Two-dimensional H₂⁺ at a bond length of 0.25: a short moment bootstrap, with its complete proof

An electron moves in the xz plane around two fixed nuclei on the z axis: A, of charge 1, at z = −0.125, and B, of charge 1, at z = 0.125. Its distances are a from A and b from B. E is the ground-state energy. In atomic units, without the constant Coulomb energy between A and B,
  H = −∇²/2 + V, with V = −1/a − 1/b.
A large variational calculation gives E ≈ −6.10863 (computed), and the continuum starts at 0. The task is to bound E from below without a basis set, by a proof that can be checked by hand.

The configurations are |a − b| ≤ 0.25 ≤ a + b. Let c = (a² + b² − 0.0625)/(2ab), the cosine of the angle between the directions to A and B. The lowest state is unique and has no nodes, so it is a function of a and b that is symmetric in a and b. With Δ = ∇²,
  |∇a|² = 1, |∇b|² = 1, ∇a·∇b = c, Δa = 1/a, Δb = 1/b.

Let ψ be the lowest state, ⟨X⟩ the mean of X with weight |ψ|², and g = ∇ ln ψ. For any function f, ⟨f(H − E)⟩ = 0, which after integrating by parts reads
  ⟨f|g|²/2 + f(V − E) − Δf/4⟩ = 0.
For any vector field Y, integrating by parts gives
  ⟨Y·g + div Y/2⟩ = 0,
where div(h∇v) = ∇h·∇v + hΔv. Here Y and ∇f must stay bounded near the charges, have no jumps, and grow at most like a power, so that no boundary term is left. The bootstrap keeps a few of these identities, forgets that they come from a wave function, and allows any probability distribution of the configuration and of g that satisfies them. The bound is the lowest energy of any allowed distribution. An identity that this distribution already satisfies can't improve it alone. One that it violates may not either, if other distributions tie with it. To prove a bound, add the identities with multipliers, so that f and Y become sums. Completing the square in g gives
  ⟨f(V − E) − Δf/4 + div Y/2 − |Y|²/(2f)⟩ ≤ 0, provided that f ≥ 0.
So if the function in these brackets is nowhere negative with E₀ in place of E, then (E − E₀)⟨f⟩ ≥ 0, and E ≥ E₀. “Proved” means that this was verified rigorously for all configurations by Bernstein subdivision. Proved bounds are rounded outwards. Limits are for ε → 0⁺, and a vanishing probability can still add to a mean that is large there. The distributions are rounded, so they meet even the kept identities only to within about 3% of their terms.

Each round scans a list of 10 simple identities for single additions, taking each f with its matching Y. It also looks for groups, by adding all the identities up to some degree and, if they gain, dropping the least useful in turn. It sets aside additions that gain too little, are numerically doubtful, or would bring more than 6 new identities or 9 in all. Of the rest it keeps the one with the largest estimate of ln(old gap/new gap)/(n + 1), even if another has a better bound. Here n is the number of identities added, and the gap is to the computed E. Any other additions shown are picked afterwards, and only if their bounds are worse and don't nearly tie. The tests on the distributions also come afterwards, and play no part in the choice.

Start with (1) and (2):
  (1) f = 1: ⟨|g|²⟩/2 − ⟨1/a⟩ − ⟨1/b⟩ − E = 0.
  (2) Y = ∇a + ∇b: ⟨∇a·g⟩ + ⟨∇b·g⟩ + ⟨1/a⟩/2 + ⟨1/b⟩/2 = 0.
With f = 1 and Y = 2∇a + 2∇b, E ≥ −8 is proved.
The allowed distribution with the lowest energy is about this one (computed), which no wave function has:
  probability 1 at a = 0.75, b = 0.5 (on the axis, on the side of B), with g = −2∇a − 2∇b
  probability 13ε at a = 0.25 + ε, b = ε (at B), with g = −2∇a − 2∇b

Round 1. Some of the candidate identities, tested on this distribution with E = −8:
  (3) f = a + b: ⟨(a + b)|g|²⟩/2 − ⟨1/a⟩/4 − ⟨1/b⟩/4 − 2 − ⟨a/b⟩ − ⟨b/a⟩ − E⟨a + b⟩ = 0.
    Here the left side is 10.0 − 0.3 − 3.8 − 2.0 − 4.8 − 0.7 + 10.0 ≈ 8.4.
  (4) Y = a∇b + b∇a: ⟨b∇a·g⟩ + ⟨a∇b·g⟩ + ⟨a/b⟩/2 + ⟨b/a⟩/2 + ⟨c⟩ = 0.
    Here the left side is −2.00 − 3.00 + 2.38 + 0.33 + 1.00 ≈ −1.29.
  (5) Y = a∇a + b∇b: ⟨a∇a·g⟩ + ⟨b∇b·g⟩ + 2 = 0.
    Here the left side is −3.00 − 2.00 + 2.00 ≈ −3.00.
  (6) f = ab: ⟨ab|g|²⟩/2 − ⟨a/b⟩/4 − ⟨b/a⟩/4 − ⟨a⟩ − ⟨b⟩ − ⟨c⟩/2 − E⟨ab⟩ = 0.
    Here the left side is 3.00 − 1.19 − 0.17 − 0.75 − 0.50 − 0.50 + 3.00 ≈ 2.89.
  (7) Y = ab∇a + ab∇b: ⟨ab∇a·g⟩ + ⟨ab∇b·g⟩ + ⟨a⟩ + ⟨b⟩ + ⟨ac⟩/2 + ⟨bc⟩/2 = 0.
    Here the left side is −1.50 − 1.50 + 0.75 + 0.50 + 0.38 + 0.25 ≈ −1.12.
  (8) f = a² + b²: ⟨(a² + b²)|g|²⟩/2 − 2 − ⟨a²/b⟩ − ⟨a⟩ − ⟨b²/a⟩ − ⟨b⟩ − E⟨a² + b²⟩ = 0.
    Here the left side is 6.50 − 2.00 − 1.94 − 0.75 − 0.33 − 0.50 + 6.50 ≈ 7.48.
  (9) Y = a²∇b + b²∇a: ⟨b²∇a·g⟩ + ⟨a²∇b·g⟩ + ⟨a²/b⟩/2 + ⟨b²/a⟩/2 + ⟨ac⟩ + ⟨bc⟩ = 0.
    Here the left side is −1.00 − 2.25 + 0.97 + 0.17 + 0.75 + 0.50 ≈ −0.86.
  (10) Y = a²∇a + b²∇b: ⟨a²∇a·g⟩ + ⟨b²∇b·g⟩ + 3⟨a⟩/2 + 3⟨b⟩/2 = 0.
    Here the left side is −2.25 − 1.00 + 1.13 + 0.75 ≈ −1.37.
Adding identities to those kept so far would give (computed):
  (6) and (7): no gain (meaning under about 1% of what is left to gain)
  (3), (4) and (5): E ≥ −6.30
  (8), (9) and (10): E ≥ −6.73
Keep (3), (4) and (5). Leaving one of them out would give, for example (computed):
  (3) and (4) alone: E ≥ −6.48
  (3) and (5) alone: no gain
With none left out, the optimum is near f = 1 + 0.244a + 0.244b and Y = (1.78 − 1.3a + 2.17b)∇a + (1.78 + 2.17a − 1.3b)∇b.
The search goes on, and adds identities in two more rounds. A short proof is then sought for each round in turn, from the last back, and this is the latest round that gives one. The best bound proved along the way, by Bernstein subdivision, is E ≥ −6.152, with f = 1 − 0.009a − 0.009b + 0.38a² − 0.61ab + 0.38b² and Y = (1.591 − 1.14a + 1.56b + 0.7a² − 0.8ab)∇a + (1.591 + 1.56a − 1.14b − 0.8ab + 0.7b²)∇b.

No short proof is found for E₀ = −6.33, so settle for E₀ = −6.4. Try larger and larger scales for the multipliers, rounding them to whole numbers one at a time and optimizing the rest again. The shortest proof found has f = 6 + 2a + 2b and Y = (11 − 7a + 14b)∇a + (11 + 14a − 7b)∇b. Then
  Δf = 2/a + 2/b
  div Y = 11/a + 11/b − 28 + 14a/b + 14b/a + 28c
  |Y|² = (11 − 7a + 14b)² + (11 + 14a − 7b)² + 2c(11 + 14a − 7b)(11 − 7a + 14b)
  U = f(V − E₀) − Δf/4 + div Y/2 = −1/a − 1/b + 20.4 + 5a/b + 5b/a + 12.8a + 12.8b + 14c
No term of f is negative, so it remains to show that 2fU ≥ |Y|². Multiply by D = 80ab, which is positive:
  2DU = −70 − 160a − 160b + 1920a² + 3264ab + 1920b² + 2048a²b + 2048ab²
  D|Y|² = −605 − 385a − 385b + 10170a² + 18135ab + 10170b² + 6160a³ + 18480a²b + 18480ab² + 6160b³ − 7840a⁴ + 39200a³b − 47040a²b² + 39200ab³ − 7840b⁴
  N = D(2fU − |Y|²) = 185 − 715a − 715b + 1030a² + 809ab + 1030b² − 2320a³ + 4176a²b + 4176ab² − 2320b³ + 7840a⁴ − 35104a³b + 55232a²b² − 35104ab³ + 7840b⁴
Using the symmetry, put a = 1/8 + v/8 + w/2 and b = 1/8 − v/8 + w/2, with 0 ≤ v ≤ 1 and w ≥ 0. Then
  N = 58.5 − 266.625w − 27.953125v² + 1081.75w² − 206v²w + 508w³ + 34.453125v⁴ − 64v²w² + 44w⁴
Rounding each coefficient down gives N ≥ 2Q, where
  Q = 29 − 135w − 14v² + 500w² − 105v²w + 250w³ + 17v⁴ − 32v²w² + 22w⁴
    Its terms come closest to cancelling near v² = 1, w = 0.23, so try simple squares, including some that are small there, and choose among them by linear programming:
    = 20(1 − 4w)² + (11 + 6w)(4w − v²)² + (1 − v²)(2 + 29v²w) + (1 − v²)²(6 + 23w) + 1 + 2w + 4w² + 154w³ + 16v²w² + 22w⁴
In the final forms, every term is a product of squares and of factors that are nonnegative in the allowed ranges, so N ≥ 0 everywhere, and E ≥ −6.4.